A donor in a parabolic dot

The confinement has ω_x = 0.5, ω_y = 0.5 and ω_z = 0.1. In effective atomic units and without spin, H = ½p² + 0.125x² + 0.125y² + 0.005z² − 1/r. Enclose E, the lowest level with L_z = m = 0 and odd parity under z → −z, in the 3D continuum.

Bounds, including intermediate ones, are rounded outwards (lower ones down, upper ones up). Gaps and percentages come from the printed numbers.

Expanded, H = H₀ − 1/r with H₀ = ½p² + 0.125ρ² + 0.005z², where ρ² = x² + y². Its transverse frequency is 0.5. Its spectrum in the sector starts at E₀ = 0.5 + 1.5·0.1 = 0.65.

Dropping the harmonic terms leaves the Coulomb level n = 2, so E ≥ −1/8. Giving 0.255p² to the attraction puts its level n = 2 at −0.125/0.51. Then H₀ − 0.255p² starts at 0.65·√0.49 ≥ 0.4550. Together, E ≥ 0.2099. From above, the trial function r e^(−λr) with nℓ = 2p has ⟨H⟩ = 0.5λ² − 0.5λ + 0.3975/λ², and λ = 1.1 gives E ≤ 0.3836.

To prove E ≥ ε, show that H − ε has no negative eigenvalue. For a share t of the kinetic energy, write H − ε = [t(p² + λ²)/2 − 1/r] + W. The bracket is diagonal in the Sturmians, which are Coulomb functions with the common exponent λ and ⟨1/r⟩ = 1. Its entries are tλn − 1, with n = radial nodes + ℓ + 1, so only the first few are negative. If W ≥ 0, then W ≥ WP(PWP)⁻¹PW for any projector P (Aronszajn), and with P on a few Sturmians that leaves a finite matrix. For one function φ, with w = ⟨s, Wφ⟩ on each Sturmian s, the determinant changes sign, so that one negative eigenvalue is lifted, if ⟨φ, Wφ⟩ + Σw²/(tλn − 1) < 0. Sturmians left out of a table have w = 0.

Take t = 0.33, λ = 1.3 and ε = 0.253. Then H₀ − 0.165p² starts at 0.65·√0.67 ≥ 0.53204. That is at least ε + tλ²/2 = 0.53185, so W ≥ 0. For the single Sturmian φ with nℓ = 2p,
  Wφ = [1.742/r − 1.098 + 0.125ρ² + 0.005z²]φ.
The table has each operator's element between s and φ at λ = 1. By scaling, w is their sum with the weights −1.098/1.3 ≈ −0.84462, 0.125/1.3³ ≈ 0.056896 and 0.005/1.3³ ≈ 0.0022758, plus 1.742 for s = φ.
s (nℓ) | overlap | ρ² | z² | w | tλn − 1 | w²/(tλn − 1)
2p | 2 | 6 | 9 | 0.4146 | −0.142 | −1.211
3p | −1 | −9 | −27/2 | 0.3018 | 0.287 | 0.3174
4p | 0 | 9√10/5 | 27√10/10 | 0.3433 | 0.716 | 0.1646
4f | 0 | −12√10/5 | 12√10/5 | −0.4145 | 0.716 | 0.2400
5p | 0 | −3√5/5 | −9√5/10 | −0.08091 | 1.145 | 0.005717
5f | 0 | 6√5/5 | −6√5/5 | 0.1466 | 1.145 | 0.01877
The last column and ⟨φ, Wφ⟩ = 0.4146 add up to −0.050 < 0. That lifts the bracket's only negative entry, so E ≥ 0.253.

A mixture φ = Σ c·s does better, at t = 0.31, λ = 1.3 and ε = 0.266. Then H₀ − 0.155p² starts at 0.65·√0.69 ≥ 0.53993. That covers ε + tλ²/2 = 0.52795. With ⟨X⟩ for ⟨s, Xφ⟩ at λ = 1.3,
  w = ⟨s, Wφ⟩ = 0.897·n·c − 1.111⟨1⟩ + 0.125⟨ρ²⟩ + 0.005⟨z²⟩.
s (nℓ) | c | ⟨1⟩ | ⟨ρ²⟩ | ⟨z²⟩ | w | tλn − 1 | w²/(tλn − 1)
2p | 20 | 33.846 | 61.506 | 109.53 | 6.513 | −0.194 | −218.7
3p | −4 | −23.40 | −95.40 | −186.3 | 2.377 | 0.209 | 27.03
4p | −1 | 1.788 | 54.48 | 136.3 | 1.917 | 0.612 | 6.005
4f | 2 | 6.1538 | −52.655 | 134.59 | −5.570 | 0.612 | 50.69
5p | 0 | 1.632 | 2.890 | −34.29 | −1.623 | 1.015 | 2.595
5f | 0 | −2.176 | −5.102 | −81.80 | 1.371 | 1.015 | 1.852
6p | 0 | 0 | −14.70 | −7.458 | −1.875 | 1.418 | 2.479
6f | 0 | 0 | 26.05 | 14.92 | 3.331 | 1.418 | 7.825
6h | 0 | 0 | −30.77 | 30.77 | −3.692 | 1.418 | 9.613
7p | 0 | 0 | 4.155 | 3.924 | 0.5390 | 1.821 | 0.16
7f | 0 | 0 | −8.144 | 0.6648 | −1.015 | 1.821 | 0.57
7h | 0 | 0 | 8.884 | −8.884 | 1.066 | 1.821 | 0.62
Here Σ cw = 107.7 and the last column sums to −109.3. Their total is negative, so E ≥ 0.266.

Now P takes all Sturmians with n ≤ N. The upper bound is Rayleigh–Ritz's in the same shells, with its own λ, and both are checked in interval arithmetic.
N | functions | λ | t | lower | upper | gap/binding | seconds, given λ
2 | 1 | 1.3 | 0.33 | 0.253 | 0.39 | 0.37 | 0.008
3 | 2 | 1.7 | 0.218 | 0.256 | 0.352 | 0.26 | 0.009
4 | 4 | 1.4 | 0.284 | 0.2713 | 0.293 | 0.058 | 0.01
6 | 9 | 1.4 | 0.281 | 0.2748 | 0.2789 | 0.011 | 0.01
8 | 16 | 2 | 0.1598 | 0.27607 | 0.27702 | 0.0025 | 0.01
11 | 30 | 2 | 0.1597 | 0.276407 | 0.276462 | 1.5e-4 | 0.02
15 | 56 | 2 | 0.1597 | 0.27642352 | 0.27642491 | 3.7e-6 | 0.03
21 | 110 | 2.5 | 0.1079 | 0.276424031 | 0.276424051 | 5.4e-8 | 0.07
The binding energy obeys 0.373575949 ≤ E₀ − E ≤ 0.373575969, and relative gaps use its lower end. The earlier lower bounds fall short of the best upper one by 107% (free atom), 18% (shared kinetic energy), 6.3% (one-function projection) and 2.8% (mixture). For a host like GaAs (mass 0.067, permittivity 12.5) the energy unit is 11.7 meV, so this level lies about 4.37 meV below E₀.

Keeping only the lowest angular momenta, at N = 11 and the same λ, with t searched afresh:
max ℓ | its weight in ψ at N = 21 (uncertified) | lower | upper
1 | 0.9010 | 0.258 | 0.344
3 | 0.0891 | 0.2744 | 0.287
5 | 0.0089 | 0.27618 | 0.2781
7 | 9.3e-4 | 0.276386 | 0.27667

The best Ritz function's moments (uncertified), with the first trial's in brackets, are ⟨1/r⟩ ≈ 0.451 (0.550), ⟨ρ²⟩ ≈ 1.75 (2.48) and ⟨z²⟩ ≈ 6.39 (3.72).

Other levels, bounded the same way:
sector | level | lower | upper | level − E ≥ | ≤
m = 0, even in z | 1 | −0.32751 | −0.32750 | −0.60394 | −0.60392
m = 1, even in z | 1 | 0.55217 | 0.55220 | 0.27574 | 0.27578
m = 1, odd in z | 1 | 0.84241 | 0.84242 | 0.56598 | 0.56600

Varying a factor on the confining frequencies:
factor | E₀ | binding at least | at most
0.3 | 0.195 | 0.24113 | 0.24114
0.7 | 0.455 | 0.32536 | 0.32539
1 | 0.65 | 0.37357 | 0.37358
1.4 | 0.91 | 0.42790 | 0.42791